The 5gσ level of AlH¹³⁺ at R = 0.6 bohr

An electron in ℝ³ has H = −½Δ − 13/r_A − 1/r_B in atomic units, with A and B fixed 0.6 apart. In ξ = (r_A+r_B)/0.6 and η = (r_B−r_A)/0.6, 5gσ has axial angular momentum m = 0, no node in ξ and 4 nodes in η. We enclose the 5gσ eigenvalue E.

Bounds are rounded outwards (lower ones down, upper ones up). Gaps and percentages come from the printed numbers, unless stated otherwise.

At R = 0 the level is the 5g state of charge 14, at −98/25. 1sσ, 2pσ, 3dσ, 4fσ and 5gσ never cross, so at large R they end at −169/2 (n = 1 on A), −169/8 (n = 2 on A), −169/18 (n = 3 on A), −169/32 (n = 4 on A) and −169/50 (n = 5 on A), 5gσ with parabolic numbers n₁ = 0, n₂ = 4. The united-atom series −98/25 − (728/12375)R² estimates −3.9412, without proof.

With E = −(50/9)p², 2r_Ar_B(H−E) splits into
X = −∂(ξ²−1)∂ + p²(ξ²−1) − 8.4ξ on ξ > 1 and Y = −∂(1−η²)∂ + p²(1−η²) − 7.2η on |η| < 1.
Let α be X's lowest eigenvalue, and β Y's fifth. Both grow with p, and they cancel at the p of 5gσ. So any p and λ with α ≥ λ ≥ −β prove E ≥ −(50/9)p², and the reverse inequalities prove the reverse.

For a lower bound take p = 0.845 and λ = −20.6, and put ν = 8.4/2p = 840/169 and x = 1.69(ξ−1). Expand in Laguerre functions, f = e^(−x/2) Σ cₖLₖ(x). X is the diagonal 3.38(k+1/2) − ν(ν−1) − 8.4, plus D†D with D = x d/dx + x/2 − 671/169. D†D is a sum of squares that link neighbouring k. Dropping the squares that reach k ≥ 4 can only lower X + 20.6. It leaves a diagonal tail ≥ 7.67 and this form, exact in the proof and rounded here:
−5.845c₀² − 2.465c₁² + 0.9154c₂² + 4.295c₃² + (3.970c₀ + c₁)² + (2.970c₁ + 2c₂)² + (1.970c₂ + 3c₃)².
Gaussian elimination, here and below on the exact form, gives the pivots 9.92 (c₀), 5.77 (c₁), 2.68 (c₂), 0.261 (c₃). Each negative one counts an eigenvalue under λ, and with no negative pivot, α ≥ −20.6.

On series Σ (2l+1)uₗPₗ(η) of Legendre polynomials, Y − 20.6 has the form Σ [(2l+1)(l²+l−27.8)uₗ² + 7.2(l+1)(uₗ−uₗ₊₁)² + 0.714025(l+1)(l+2)(uₗ−uₗ₊₂)²/(2l+3)]. Dropping the squares that reach l ≥ 8 leaves a tail ≥ 44.2 and this symmetric 8×8 band matrix:
l | diagonal | to l+1 | to l+2 | pivot
0 | −20.12 | −7.2 | −0.4760 | −20.1
1 | −54.94 | −14.4 | −0.8568 | −52.4
2 | −71.30 | −21.6 | −1.224 | −67.4
3 | −57.76 | −28.8 | −1.587 | −51.0
4 | −2.229 | −36 | −1.947 | 13.6
5 | 107.3 | −43.2 | −2.307 | 16.9
6 | 280.1 | −50.4 | – | 142
7 | 475.7 | – | – | 453
With 4 negative pivots, β ≥ 20.6 and E ≥ −(50/9)(0.845)² ≥ −3.967.

For an upper bound keep every square, but set the coefficients with k ≥ 4 or l ≥ 8 to zero, which can only raise α and β. At p = 0.84, λ = −20.7 and ν = 5, X + 20.7 gives
−6.02c₀² − 2.66c₁² + 0.7c₂² + 4.06c₃² + (4c₀ + c₁)² + (3c₁ + 2c₂)² + (2c₂ + 3c₃)² + c₃²,
which is about −2.8 at (c₀, c₁, c₂, c₃) = (−2, 5, −5, 2), so α < −20.7. Y − 20.7 gives Σ [(2l+1)(l²+l−27.9)uₗ² + 7.2(l+1)(uₗ−uₗ₊₁)² + 0.7056(l+1)(l+2)(uₗ−uₗ₊₂)²/(2l+3)]:
l | diagonal | to l+1 | to l+2 | pivot
0 | −20.23 | −7.2 | −0.4704 | −20.2
1 | −55.25 | −14.4 | −0.8467 | −52.7
2 | −71.82 | −21.6 | −1.210 | −68.0
3 | −58.49 | −28.8 | −1.568 | −51.8
4 | −3.166 | −36 | −1.924 | 12.5
5 | 106.1 | −43.2 | −2.280 | 7.12
6 | 281.5 | −50.4 | – | −51.1
7 | 534.8 | – | – | 619
With 5 negative pivots, β < 20.7 and E < −3.920.

Keeping N Laguerre and L Legendre terms, and tuning p, gives these bounds on E. The spreads are the distances between the two bounds on α, and on β, at the true p.
N | L | α spread | β spread | lower | upper | gap/(−E) | time
0 | 0 | – | – | −9.59 | none | – | 5 ms
2 | 6 | 7 | 0.7 | −4.58 | −2.62 | 50% | 7 ms
3 | 6 | 2 | 0.7 | −4.17 | −3.70 | 12% | 9 ms
4 | 8 | 0.08 | 0.001 | −3.948 | −3.932 | 0.41% | 7 ms
5 | 8 | 4×10⁻⁷ | 0.001 | −3.94247 | −3.94225 | 0.0056% | 7 ms
5 | 10 | 4×10⁻⁷ | 1×10⁻⁷ | −3.94226246 | −3.94226234 | 3.0×10⁻⁶% | 6 ms
The first row, with no squares, solves 2p + 4.2/p − 17.64/p² = −4.4. With long cuts but one whole group of squares omitted, the bound is −6.13 without 7.2(1−η) (55% too low), −5.26 without D†D (33% too low) and −4.007 without p²(1−η²) (1.6% too low). The estimate −3.9412 was 0.027% too high.

Uncertified, the eigenfunctions of X and Y for 5gσ have ⟨ξ⟩ = 5.306, ⟨ξ²⟩ = 31.25, ⟨η⟩ = −0.095 and ⟨η²⟩ = 0.512. So ⟨1/r_A⟩ = (10/3)(5.306 − 0.095)/(31.25 − 0.512) = 0.565, ⟨1/r_B⟩ = (10/3)(5.306 + 0.095)/(31.25 − 0.512) = 0.586. Their unrounded values give ⟨−½Δ⟩ = 3.99 and, by the virial theorem, dE/dR = −0.078.

Changing B's charge at R = 0.6, cuts that reach a gap of 0.01% before rounding give:
Z_B | p | N | L | E
0 | 0.78 | 5 | 8 | [−3.3802, −3.3799]
0.25 | 0.80 | 5 | 8 | [−3.5165, −3.5162]
0.5 | 0.81 | 5 | 8 | [−3.6556, −3.6553]
0.75 | 0.83 | 5 | 8 | [−3.7976, −3.7973]
1 | 0.84 | 5 | 8 | [−3.9425, −3.9422]
1.25 | 0.86 | 5 | 8 | [−4.0904, −4.0901]
1.5 | 0.87 | 5 | 8 | [−4.2412, −4.2409]